Moment hierarchy for the transverse-field Ising ferromagnet on the triangular kagome lattice with the short diagonals of its dodecagons, J = (−1, −1, −1, −1), h = 4

Spins 1/2 with Pauli matrices X, Y, Z sit on the infinite triangular kagome lattice with the short diagonals of its dodecagons. Its 2D cell has nine sites (A1 to A3, B1 to B6), and B1(0,−1) is B1 shifted by (0,−1) cells. Each cell's 30 bonds form four symmetry classes:
class 1, J₁ = −1: A1–B1(0,−1), A1–B3(1,−1), A1–B4, A1–B6, A2–B1, A2–B2, A2–B4, A2–B5, A3–B2, A3–B3, A3–B5(−1,0), A3–B6 (making a connected net)
class 2, J₂ = −1: B1–B3(1,0), B1–B5, B2–B4, B2–B6, B3–B5(−1,0), B4–B6 (making triangles)
class 3, J₃ = −1: A1–A2, A1–A2(0,−1), A1–A3, A1–A3(1,−1), A2–A3, A2–A3(1,0) (short diagonals, making a connected net)
class 4, J₄ = −1: B1–B2, B1–B6(0,1), B2–B3, B3–B4(−1,1), B4–B5, B5–B6(1,0) (short diagonals, making hexagons)
H = Σ J ZᵢZⱼ − h Σ Xᵢ counts each bond once, with h = 4. Bound the ground-state energy per site, e.

Bounds and proved ranges are rounded outwards (lower ends down, upper ends up). Gaps and percentages come from the printed numbers.

Let z₁, z₂, z₃, z₄ be the means of ⟨ZZ⟩ over each class and x(A), x(B) those of ⟨X⟩ over each letter's sites. Then e = −(4/3)z₁ − (2/3)z₂ − (2/3)z₃ − (2/3)z₄ − (4/3)x(A) − (8/3)x(B). A site's X term anticommutes with its half of its bonds, of norm 4 at an A site and 3 at a B site. Their squares add, so e ≥ −(1/3)√(4² + 4²) − (2/3)√(4² + 3²) ≥ −5.2190.

Any state bounds e from above. These repeat a unit along the given cell vectors, perhaps with commuting or disjoint gates on top, so that interval arithmetic can evaluate them on the infinite lattice.
optimized unit | repeated by | e ≤
nine unentangled spins | (1,0) (0,1) | −4.5487
nine spins with 30 commuting gates exp(−iθSᶻSᶻ), one a bond, in local axes | (1,0) (0,1) | −4.5695
one 16-site and one 11-site cluster | (1,1) (1,−2) | −4.5638
one 16-site and one 11-site cluster joined by five 4-site and one 2-site gate | (1,0) (1,−3) | −4.5691

The matrix ⟨P†Q⟩ over any list of operators is positive semidefinite in every state. A ground state averaged over symmetries keeps its energy, so entries can be equated under translations and 12 point operations, and many vanish or coincide by spin symmetries and time reversal. Optimizing over the remaining entries, or moments, is a semidefinite program, whose dual certificate is verified in interval arithmetic. Lists are centred on A1 and B1, with 1 included, and reach is the sum of an operator's sites' distances from the centre, in bonds. For example, with A1, B4, A2, B6 as sites 0 to 3, the matrix's real part includes
P \ Q | Z₀ | Z₁ | Z₂ | Z₃ | iY₀
Z₀ | 1 | z₁ | z₃ | z₁ | x(A)
Z₁ | z₁ | 1 | z₁ | z₂ | 0
Z₂ | z₃ | z₁ | 1 | ⟨Z₂Z₃⟩ | 0
Z₃ | z₁ | z₂ | ⟨Z₂Z₃⟩ | 1 | 0
iY₀ | x(A) | 0 | 0 | 0 | 1

rung | operators added (how many at each centre) | moments | e ≥ | relative gap to −4.5695 | seconds
1 | X, Y, Z to reach 1 (27+21); H's own bond strings to reach 1 (8+6) | 64 | −4.6863 | 2.6% | <0.1
2 | X, Y, Z to reach 2 (81+60); H's own bond strings to reach 2 (18+12) | 256 | −4.6318 | 1.4% | 0.1
3 | other Pauli strings on bonds to reach 2 (144+96) | 1238 | −4.5912 | 0.47% | 1
4 | X, Y, Z to reach 4 (327+231); H's own bond strings to reach 4 (66+49) | 3842 | −4.5837 | 0.31% | 26

Starting from rung 3's −4.5912, each group of operators is either dropped or extended by one shell, and the extensions' gains were used to choose rung 4:
operators | e ≥ if dropped | next reach (how many) | moments | e ≥ if extended
X, Y, Z | −4.6251 | 3 (183+126) | 2040 | −4.5856
H's own bond strings | −4.5913 | 3 (46+34) | 1599 | −4.5909
other Pauli strings on bonds | −4.6318 | not run | – | –
Dropping other Pauli strings on bonds costs most, 0.0406 or 187% of that rung's gap. Of the extensions that were run, that of X, Y, Z gains most, 0.0056 or 26% of that rung's gap.

Rung 4 raises the −5.2190 found by hand to −4.5837, with a separate certificate that isn't printed. So −4.5837 ≤ e ≤ −4.5695, which is 0.0208 to 0.0350 below the unentangled state's −4.5487. Quantum Monte Carlo on 900 sites at temperature 1/10 gives an uncertified −4.5721 ± 0.0010. Minimizing and maximizing a mean under rung 3 and e ≤ −4.5695 bounds it too.
symmetry-averaged mean | rung 4, uncertified | best trial state | proved range
z₁ | 0.621 | 0.631 | 0.503 to 0.713
z₂ | 0.566 | 0.571 | 0.431 to 0.681
z₃ | 0.683 | 0.701 | not run
z₄ | 0.562 | 0.570 | not run
x(A) | 0.567 | 0.548 | not run
x(B) | 0.672 | 0.664 | 0.578 to 0.768
ZZ on A1–B2 (2 steps) | 0.607 | not run | 0.470 to 0.708
ZZ on A1–B5 (2 steps) | 0.600 | not run | 0.465 to 0.706
ZZ on A1–B1(−1,0) (3 steps) | 0.593 | not run | 0.451 to 0.707
ZZ on A1–B3(0,−1) (3 steps) | 0.592 | not run | not run
ZZ on A1–B4(1,0) (4 steps) | 0.589 | not run | not run

At other values of h, rung 3 and a state with commuting gates, its repeating unit and angles chosen afresh for each row, give these bounds, beside some of the rung's uncertified means:
h | e ≥ | e ≤ | relative gap | x(A) | x(B) | ZZ on A1–B2
1 | −3.4099 | −3.4097 | 0.0059% | 0.13 | 0.17 | 0.98
2 | −3.6416 | −3.6397 | 0.052% | 0.26 | 0.34 | 0.91
3 | −4.0332 | −4.0253 | 0.20% | 0.41 | 0.51 | 0.79
5 | −5.3193 | −5.2777 | 0.79% | 0.77 | 0.83 | 0.35
6 | −6.1998 | −6.1639 | 0.58% | 0.91 | 0.94 | 0.13
8 | −8.1274 | −8.1186 | 0.11% | 0.97 | 0.98 | 0.04